Binary alloy on the fcc lattice, with V₁, V₂, V₃, W₁ and W₂

The infinite fcc lattice consists of the integer points (x, y, z) with x + y + z even, with metric R² = x² + y² + z². Each site has an occupation n = 0 or 1, and H = Σ V nᵢnⱼ + Σ W nᵢnⱼnₖ, counting each pair once, with couplings labelled by symmetry class. A solute atom has n = 1, and a host atom n = 0. W₁ acts on every image of the equilateral triangle (0,0,0), (1,1,0), (1,0,1) (8 per site). W₂ acts on every image of the right triangle (0,0,0), (2,0,0), (1,1,0) (12 per site).

class | R² | example | pairs per site
1 | 2 | (0,0,0) to (1,1,0) | 6
2 | 4 | (0,0,0) to (2,0,0) | 3
3 | 6 | (0,0,0) to (2,1,1) | 12

Bound the least energy per site E₀ at each concentration θ from 0 to 1, for (V₁, V₂, V₃, W₁, W₂) = (4, −2, 1, 2, −1) and (3, 1, −1, 1, 1).

With spatial averages θ = ⟨n⟩, P = ⟨nᵢnⱼ⟩ and T = ⟨nᵢnⱼnₖ⟩, the energy per site is E = 6V₁P₁ + 3V₂P₂ + 12V₃P₃ + 8W₁T₁ + 12W₂T₂. An inequality that holds in every state of a small cluster can be averaged over all the cluster's symmetry images. That makes it a linear constraint on these moments in any configuration, periodic or not. Below, a, b, c, … are the values on a cluster's sites, in order, and brackets give the classes of their pairs. Coexisting domains of two structures attain the chord between their points (θ, E). Kanamori's method proves a chord to be E₀ by writing E minus the chord as a sum of nonnegative terms.

For (4, −2, 1, 2, −1), E = 24P₁ − 6P₂ + 12P₃ + 16T₁ − 12T₂. A search of periodic cells suggests these structures, with moments (θ, P₁, P₂, P₃, T₁, T₂):
I: the pure host; (0, 0, 0, 0, 0, 0); E = 0
II: solute atoms only at (0,0,0), with periods (2,0,0), (0,2,0), (0,0,2) (4-site cell, L1₂ order); (1/4, 0, 1/4, 0, 0, 0); E = −3/2
III: solute atoms only where y ≡ 0 mod 2 (2-site cell, L1₀ order); (1/2, 1/6, 1/2, 1/6, 0, 1/6); E = 1
IV: host atoms only at (0,0,0), with periods (2,0,0), (0,2,0), (0,0,2) (4-site cell, L1₂ order); (3/4, 1/2, 3/4, 1/2, 1/4, 1/2); E = 23/2
V: the pure solute; (1, 1, 1, 1, 1, 1); E = 34

On the pair a (0,0,0), b (2,0,0) [in class 2], L₁ = ⟨b(1−a)⟩ = θ − P₂ ≥ 0.
On the right triangle a (0,0,0), b (2,0,0), c (1,1,0) [ac, bc in class 1; abc in T₂], ⟨ac(1−b) + bc(1−a)⟩ = 2P₁ − 2T₂, so L₂ = P₁ − T₂ ≥ 0.
Chord I–II is exact, as E + 6θ = 6L₁ + 12L₂ + 12P₁ + 12P₃ + 16T₁ ≥ 0.
On the tetrahedron a (0,−1,−1), b (2,0,0), c (1,1,0), d (1,0,1) [bc, bd, cd in class 1; ab, ac, ad in 3], the integer N = a+b+c+d has ⟨N⟩ = 4θ and ⟨N²⟩ = 4θ + 6P₁ + 6P₃, so (N−1)(N−2) ≥ 0 gives L₃ = 1 − 4θ + 3P₁ + 3P₃ ≥ 0.
Chord II–III is exact, as E − (10θ − 4) = 6L₁ + 12L₂ + 4L₃ + 16T₁ ≥ 0.
On (0,0,0), (1,1,0), (1,0,1) [all pairs in class 1; abc in T₁], L₄ = ⟨(1−a)(1−b)(1−c)⟩ = 1 − 3θ + 3P₁ − T₁ ≥ 0.
On the sites of L₃, N = a+b+c+d has ⟨N⟩ = 4θ and ⟨N²⟩ = 4θ + 6P₁ + 6P₃, so (N−2)(N−3) ≥ 0 gives L₅ = 3 − 8θ + 3P₁ + 3P₃ ≥ 0.
On the regular tetrahedron a (0,0,0), b (1,1,0), c (1,0,1), d (0,1,1), add these lines, whose means follow the arrows:
  a + b + c + d → 4θ
  −2(ab + ac + ad + bc + bd + cd) → −12P₁
  3(abc + abd + acd + bcd) → 12T₁
Over 2⁴ states the least sum is 0, so L₆ = θ − 3P₁ + 3T₁ ≥ 0.
Chord III–IV is exact, as E − (42θ − 20) = 6L₁ + 12L₂ + 8L₄ + 4L₅ + 8L₆ ≥ 0.
On (0,0,0), (2,1,1) [in class 3], L₇ = ⟨(1−a)(1−b)⟩ = 1 − 2θ + P₃ ≥ 0.
On the sites of L₄, ⟨a(1−b)(1−c) + b(1−a)(1−c) + c(1−a)(1−b)⟩ = 3θ − 6P₁ + 3T₁, so L₈ = θ − 2P₁ + T₁ ≥ 0.
Chord IV–V is exact, as E − (90θ − 56) = 6L₁ + 12L₂ + 44L₄ + 12L₇ + 60L₈ ≥ 0.

The formation energies E − 34θ are −10 (II), −16 (III) and −14 (IV). A linear program at fixed θ also bounds E₀, starting from the range that the one-site moment leaves each term alone (Fréchet's inequalities). The table gives its bound at the θ of II, III and IV as larger clusters are admitted, and the worst gap there, relative to the 113/16 by which IV beats a random arrangement with the same θ, which has E = 297/16.

θ | 1/4 | 1/2 | 3/4 | gap
each term alone (Fréchet) | −9/2 | −9 | 17/2 | 142%
plus L on ≤ 3 sites | −3/2 | −1 | 23/2 | 28%
plus L on ≤ 4 sites | −3/2 | 1 | 23/2 | 0

For (3, 1, −1, 1, 1), E = 18P₁ + 3P₂ − 12P₃ + 8T₁ + 12T₂. The candidates are:
I: θ = 0, E = 0
VI: solute atoms only where 3x + 5y − z ≡ 0 mod 12 (6-site cell, space group C2/m); (1/6, 0, 0, 1/18, 0, 0); E = −2/3
VII: solute atoms only where x − z ≡ 0 mod 3 (3-site cell, space group Immm); (1/3, 1/18, 1/9, 1/6, 0, 0); E = −2/3
VIII: solute atoms only where 2x + z ≡ 0, 1 mod 4 (4-site cell, chalcopyrite-like order); (1/2, 1/6, 1/3, 1/3, 0, 1/12); E = 1
IX: host atoms only where x − z ≡ 0 mod 3 (3-site cell, space group Immm); (2/3, 7/18, 4/9, 1/2, 1/6, 2/9); E = 19/3
X: host atoms only where 3x + 5y − z ≡ 0 mod 12 (6-site cell, space group C2/m); (5/6, 2/3, 2/3, 13/18, 1/2, 1/2); E = 46/3
V: θ = 1, E = 29

On the sites of L₃, N = b+c+d−a has ⟨N⟩ = 2θ and ⟨N²⟩ = 4θ + 6P₁ − 6P₃, so N(N−1) ≥ 0 gives L₉ = θ + 3P₁ − 3P₃ ≥ 0.
Chord I–VI is exact, as E + 4θ = 4L₉ + 6P₁ + 3P₂ + 8T₁ + 12T₂ ≥ 0.
On the regular octahedron a (1,0,−1), b (1,−1,0), c (0,0,0), d (2,0,0), e (1,1,0), f (1,0,1) [ab, ac, ad, ae, bc, bd, bf, ce, cf, de, df, ef in 1; af, be, cd in 2], N = a+b+c+d+e+f has ⟨N⟩ = 6θ and ⟨N²⟩ = 6θ + 24P₁ + 6P₂, so (N−1)(N−2) ≥ 0 gives L₁₀ = 1 − 6θ + 12P₁ + 3P₂ ≥ 0.
On a (1,0,−1), b (0,1,−1), c (1,−1,0), d (2,0,0), e (−1,1,0), f (0,2,0), g (1,0,1), k (0,1,1), add:
  a + b + g + k → 4θ
  ac + ad + be + bf + cd + cg + dg + ef + ek + fk − (ab + gk) → 8P₁
  ag + bk → 2P₂
  −(ae + af + bc + bd + ck + dk + eg + fg) − 2(ak + bg) → −12P₃
Over 2⁸ states the least sum is 0, so L₁₁ = 2θ + 4P₁ + P₂ − 6P₃ ≥ 0.
Chord VI–VII is exact, as E + 2/3 = 2L₉ + (2/3)L₁₀ + L₁₁ + 8T₁ + 12T₂ ≥ 0.
On the sites of L₁₀, N = a+b+c+d+e+f has ⟨N⟩ = 6θ and ⟨N²⟩ = 6θ + 24P₁ + 6P₂, so (N−2)(N−3) ≥ 0 gives L₁₂ = 1 − 4θ + 4P₁ + P₂ ≥ 0.
On the regular octahedron a (1,0,−1), b (1,−1,0), c (0,0,0), d (2,0,0), e (1,1,0), f (1,0,1), add:
  a + b + c + d + e + f → 6θ
  −2(ab + ac + ad + ae + bc + bd + bf + ce + cf + de + df + ef) → −24P₁
  −2(af + be + cd) → −6P₂
  3(abc + abd + ace + ade + bcf + bdf + cef + def) → 24T₁
  3(abe + abf + acd + acf + adf + aef + bcd + bce + bde + bef + cde + cdf) → 36T₂
Over 2⁶ states the least sum is 0, so L₁₃ = θ − 4P₁ − P₂ + 4T₁ + 6T₂ ≥ 0.
Chord VII–VIII is exact, as E − (10θ − 4) = 2L₉ + L₁₁ + 4L₁₂ + 2L₁₃ ≥ 0.
On the tetrahedron a (0,−1,−1), b (2,0,0), c (1,1,0), d (1,0,1) [ab, ac, ad in class 3; bcd in T₁], L₁₄ = ⟨ab(1−c)(1−d) + a(1−b)(1−d) + a(1−b)(1−c) + bcd(1−a)⟩ = 2θ − 3P₃ + T₁ ≥ 0.
On the sites of L₁₀, N = a+b+c+d+e+f has ⟨N⟩ = 6θ and ⟨N²⟩ = 6θ + 24P₁ + 6P₂, so (N−3)(N−4) ≥ 0 gives L₁₅ = 2 − 6θ + 4P₁ + P₂ ≥ 0.
On the sites of L₁₃, add:
  3(a + b + c + d + e + f) → 18θ
  −4(ab + ac + ad + ae + bc + bd + bf + ce + cf + de + df + ef) → −48P₁
  −4(af + be + cd) → −12P₂
  3(abc + abd + ace + ade + bcf + bdf + cef + def) → 24T₁
  3(abe + abf + acd + acf + adf + aef + bcd + bce + bde + bef + cde + cdf) → 36T₂
Over 2⁶ states the least sum is 0, so L₁₆ = 3θ − 8P₁ − 2P₂ + 4T₁ + 6T₂ ≥ 0.
On a (1,0,−1), b (1,−1,0), c (0,0,0), d (2,0,0), e (1,1,0), f (1,0,1), g (0,1,1), add:
  g − 4(c + e + f) − 6(a + b + d) → −29θ
  4(ab + ad + bd) + 2(ac + ae + bc + bf + de + df) + ce + cf + cg + ef + eg + fg → 30P₁
  2(af + be + cd) → 6P₂
  −(ag + bg + dg) → −3P₃
  −(abc + abd + ade + bdf + ceg + cfg + efg) → −7T₁
  −(abe + abf + acd + adf + bcd + bde) → −6T₂
Over 2⁷ states the least sum is −9, so L₁₇ = 9 − 29θ + 30P₁ + 6P₂ − 3P₃ − 7T₁ − 6T₂ ≥ 0.
Chord VIII–IX is exact, as E − (32θ − 15) = 3L₁₄ + 3L₁₅ + 3L₁₆ + L₁₇ ≥ 0.
On the sites of L₁₃, add:
  6(a + b + c + d + e + f) → 36θ
  −8(ab + ac + ad + ae + bc + bd + bf + ce + cf + de + df + ef) → −96P₁
  2(af + be + cd) → 6P₂
  6(abc + abd + ace + ade + bcf + bdf + cef + def) → 48T₁
  abe + abf + acd + acf + adf + aef + bcd + bce + bde + bef + cde + cdf → 12T₂
Over 2⁶ states the least sum is 0, so L₁₈ = 6θ − 16P₁ + P₂ + 8T₁ + 2T₂ ≥ 0.
On the sites of L₁₃, add:
  8(a + b + c + d + e + f) → 48θ
  −6(ab + ac + ad + ae + bc + bd + bf + ce + cf + de + df + ef) → −72P₁
  −16(af + be + cd) → −48P₂
  abc + abd + ace + ade + bcf + bdf + cef + def → 8T₁
  6(abe + abf + acd + acf + adf + aef + bcd + bce + bde + bef + cde + cdf) → 72T₂
Over 2⁶ states the least sum is 0, so L₁₉ = 6θ − 9P₁ − 6P₂ + T₁ + 9T₂ ≥ 0.
On a (1,0,−1), b (0,1,−1), c (1,−1,0), d (0,0,0), e (2,0,0), f (−1,1,0), g (1,1,0), k (0,2,0), l (1,0,1), m (0,1,1), add:
  2(a + b + l + m) − 2(c + e + f + k) → 0
  2(ac + ae + bf + bk + ce + cl + el + fk + fm + km) − 4(ab + lm) → 12P₁
  4(al + bm) → 8P₂
  −2(af + ak + bc + be + cm + em + fl + kl) − 4(am + bl) → −24P₃
  abd + abg + dlm + glm → 4T₁
  −(adl + agl + bdm + bgm) → −4T₂
Over 2¹⁰ states the least sum is −4, so L₂₀ = 1 + 3P₁ + 2P₂ − 6P₃ + T₁ − T₂ ≥ 0.
Chord IX–X is exact, as E − (54θ − 89/3) = (86/3)L₄ + 2L₁₄ + (29/7)L₁₈ + (11/21)L₁₉ + L₂₀ ≥ 0.
On the sites of L₂, L₂₁ = ⟨c(1−a)(1−b)⟩ = θ − 2P₁ + T₂ ≥ 0.
Chord X–V is exact, as E − (82θ − 53) = (103/2)L₄ + 57L₈ + L₁₄ + (3/2)L₂₀ + (27/2)L₂₁ ≥ 0.
The formation energies E − 29θ are −11/2 (VI), −31/3 (VII), −27/2 (VIII), −13 (IX) and −53/6 (X).

The searches whose results were kept took 0.8 s, with candidate clusters and inequalities already listed.